Ground-state bootstrap of a Kerr oscillator with four-photon driving

A bosonic mode a has, with no cut-off on the number of quanta,
  H = a†²a² − 6a†a − 0.1(a†⁴ + a⁴) + 0.1(a†³a + a†a³).
Bound its lowest eigenvalue E₀ on both sides.

Bounds, including derived ones, are rounded outwards (lower ones down, upper ones up). Widths and growth factors come from the printed numbers, and keep two significant digits.

Means are taken in a ground state, averaged over a → −a and complex conjugation, so they are real. The equation of motion is
  [a, H] = −0.4a†³ + 0.3a†²a + 2a†a² + 0.1a³ − 6a
For y(m, n) = ⟨a†ᵐaⁿ⟩, stationarity is the recursion
  0.4n y(m + 3, n − 1) + 0.1(m − 3n) y(m + 2, n) + 2(m − n) y(m + 1, n + 1) + 0.1(3m − n) y(m, n + 2) − 0.4m y(m − 1, n + 3) + 0.6n(n − 1) y(m + 2, n − 2) − 0.3n(n − 1) y(m + 1, n − 1) + (m − n)(m + n − 7) y(m, n) + 0.3m(m − 1) y(m − 1, n + 1) − 0.6m(m − 1) y(m − 2, n + 2) + 0.4n(n − 2)(n − 1) y(m + 1, n − 3) − 0.1n(n − 2)(n − 1) y(m, n − 2) + 0.1m(m − 2)(m − 1) y(m − 2, n) − 0.4m(m − 2)(m − 1) y(m − 3, n + 1) + 0.1n(n − 3)(n − 2)(n − 1) y(m, n − 4) − 0.1m(m − 3)(m − 2)(m − 1) y(m − 4, n) = 0
Some of its first cases, as ⟨[O, H]⟩ = 0, are
  O = a²: 0.2⟨a⁴⟩ + 3.2⟨a†a³⟩ + 0.6⟨a†²a²⟩ − 11.2⟨a²⟩ + 0.6⟨a†a⟩ = 0
  O = a†a³: 0.4⟨a⁶⟩ + 2.8⟨a†²a⁴⟩ + 0.8⟨a†³a³⟩ − 9.6⟨a†a³⟩ + 1.8⟨a†²a²⟩ − 2.4⟨a²⟩ + 0.6⟨a†a⟩ = 0
  O = a⁴: 0.4⟨a⁶⟩ + 8⟨a†a⁵⟩ + 1.2⟨a†²a⁴⟩ − 1.6⟨a†³a³⟩ − 12⟨a⁴⟩ + 3.6⟨a†a³⟩ − 7.2⟨a†²a²⟩ + 2.4⟨a²⟩ − 9.6⟨a†a⟩ − 2.4 = 0
  O = a†a⁵: 0.4⟨a⁸⟩ + 0.2⟨a†a⁷⟩ + 8⟨a†²a⁶⟩ + 1.4⟨a†³a⁵⟩ − 2⟨a†⁴a⁴⟩ − 4⟨a†a⁵⟩ + 6⟨a†²a⁴⟩ − 12⟨a†³a³⟩ + 6⟨a†a³⟩ − 24⟨a†²a²⟩ − 12⟨a†a⟩ = 0
No operator lowers the ground energy, so ⟨O†[H, O]⟩ ≥ 0:
  O = a: 0.4⟨a⁴⟩ − 0.4⟨a†a³⟩ − 2⟨a†²a²⟩ + 6⟨a†a⟩ ≥ 0
  O = a†: −0.4⟨a⁴⟩ + 0.4⟨a†a³⟩ + 2⟨a†²a²⟩ + 0.6⟨a²⟩ − 2⟨a†a⟩ − 6 ≥ 0
  O = a†a: 1.6⟨a⁴⟩ − 0.4⟨a†a³⟩ ≥ 0
  O = a²: 0.8⟨a†a⁵⟩ − 0.8⟨a†²a⁴⟩ − 4⟨a†³a³⟩ + 1.2⟨a⁴⟩ − 0.6⟨a†a³⟩ + 10⟨a†²a²⟩ ≥ 0
  O = a†²: −0.8⟨a†a⁵⟩ + 0.8⟨a†²a⁴⟩ + 4⟨a†³a³⟩ − 2.8⟨a⁴⟩ + 4.6⟨a†a³⟩ + 14⟨a†²a²⟩ + 4.8⟨a²⟩ − 16⟨a†a⟩ − 20 ≥ 0

For a short certificate, H equals −17.1 + v†Gv, where the positive pivots of G's Gaussian elimination show that it is a sum of squares:
  v = (a², a†a, a†², 1), G = [0.114, −0.126, −0.1, 0.621; −0.126, 0.777, 0.226, −3.6065; −0.1, 0.226, 0.109, −1.073; 0.621, −3.6065, −1.073, 16.882], pivots ≈ 0.11, 0.64, 3.7×10⁻⁴, 0.13
So E₀ ≥ −17.1.

By themselves, squares O†O with O above degree 2 add nothing, since their leading terms can't cancel. They count in the rows that impose both ⟨O†O⟩ ≥ 0 and ⟨O†[H, O]⟩ ≥ 0. The table has the least and greatest ⟨H⟩ that the constraints allow, for all O up to a degree, from exactly checked semidefinite duals. The width between them is relative to 0.494, the best upper bound's gain over the best coherent state, whose energy is about −15.

constraints | free moments | lower | upper | width | seconds
squares only | 5 | −16.958 | none | — | 0.02
both, degree 2 | 6 | −16.958 | −5.070 | 24 | 0.05
both, degree 3 | 8 | −15.988 | −8.395 | 15 | 0.07
both, degree 4 | 10 | −15.518 | −10.082 | 11 | 0.09
both, degree 5 | 12 | −15.494469 | −15.433 | 0.12 | 0.1
both, degree 6 | 14 | −15.494369759 | −15.463 | 0.064 | 0.2
both, degree 7 | 16 | −15.494369725 | −15.4919 | 0.0050 | 0.4
both, degree 8 | 18 | −15.494369725 | −15.494369724 | 2.0×10⁻⁹ | 0.6

A trial state with 70 oscillator states gives E₀ ≤ −15.494369724. With constraints left out at degree 7, and a looser tolerance that alone can cost up to 5×10⁻⁹, each bound's distance from the opposite end of the best interval, [−15.494369725, −15.494369724], grows by the factor in brackets:

restriction | lower | upper
O above degree 2 only annihilates | −16.226 (×7.3×10⁸) | −5.070 (×4200)
O above degree 2 has at most one creation operator | −15.575 (×8.1×10⁷) | −5.982 (×3900)
⟨O†[H, O]⟩ ≥ 0 only to degree 6, stationarity kept | −15.494369726 (×2.0) | −15.468 (×11)
⟨O†O⟩ only to degree 6 | −15.494369728 (×4.0) | −15.474 (×8.2)

With ⟨H⟩ at most the trial state's energy, the constraints bound other means, beside uncertified values.

mean of | certified at degree 7 | an optimum with squares only
a†a | [4.99617, 4.99618] | 4.78
a†²a² | [23.53374, 23.53375] | 19.39
a†² + a² | [−9.18698, −9.18697] | −2.28

The best coherent state, rounded to a = −2.2i, gives E₀ ≤ −14.984. On the Fock states |2⟩, |4⟩, |6⟩, |8⟩, |10⟩,
  H = [−10, 0.4√3, −0.6√10, 0, 0; 0.4√3, −12, 0.4√30, −0.4√105, 0; −0.6√10, 0.4√30, −6, 1.2√14, −1.2√35; 0, −0.4√105, 1.2√14, 8, 2.4√10; 0, 0, −1.2√35, 2.4√10, 30],
and the vector (−0.37, 1, −0.62, 0.35, −0.16) gives E₀ ≤ −15.03. The ratio ⟨a†²a²⟩/⟨a†a⟩² is in [0.9427, 0.9428], so the number distribution is narrower than Poisson's.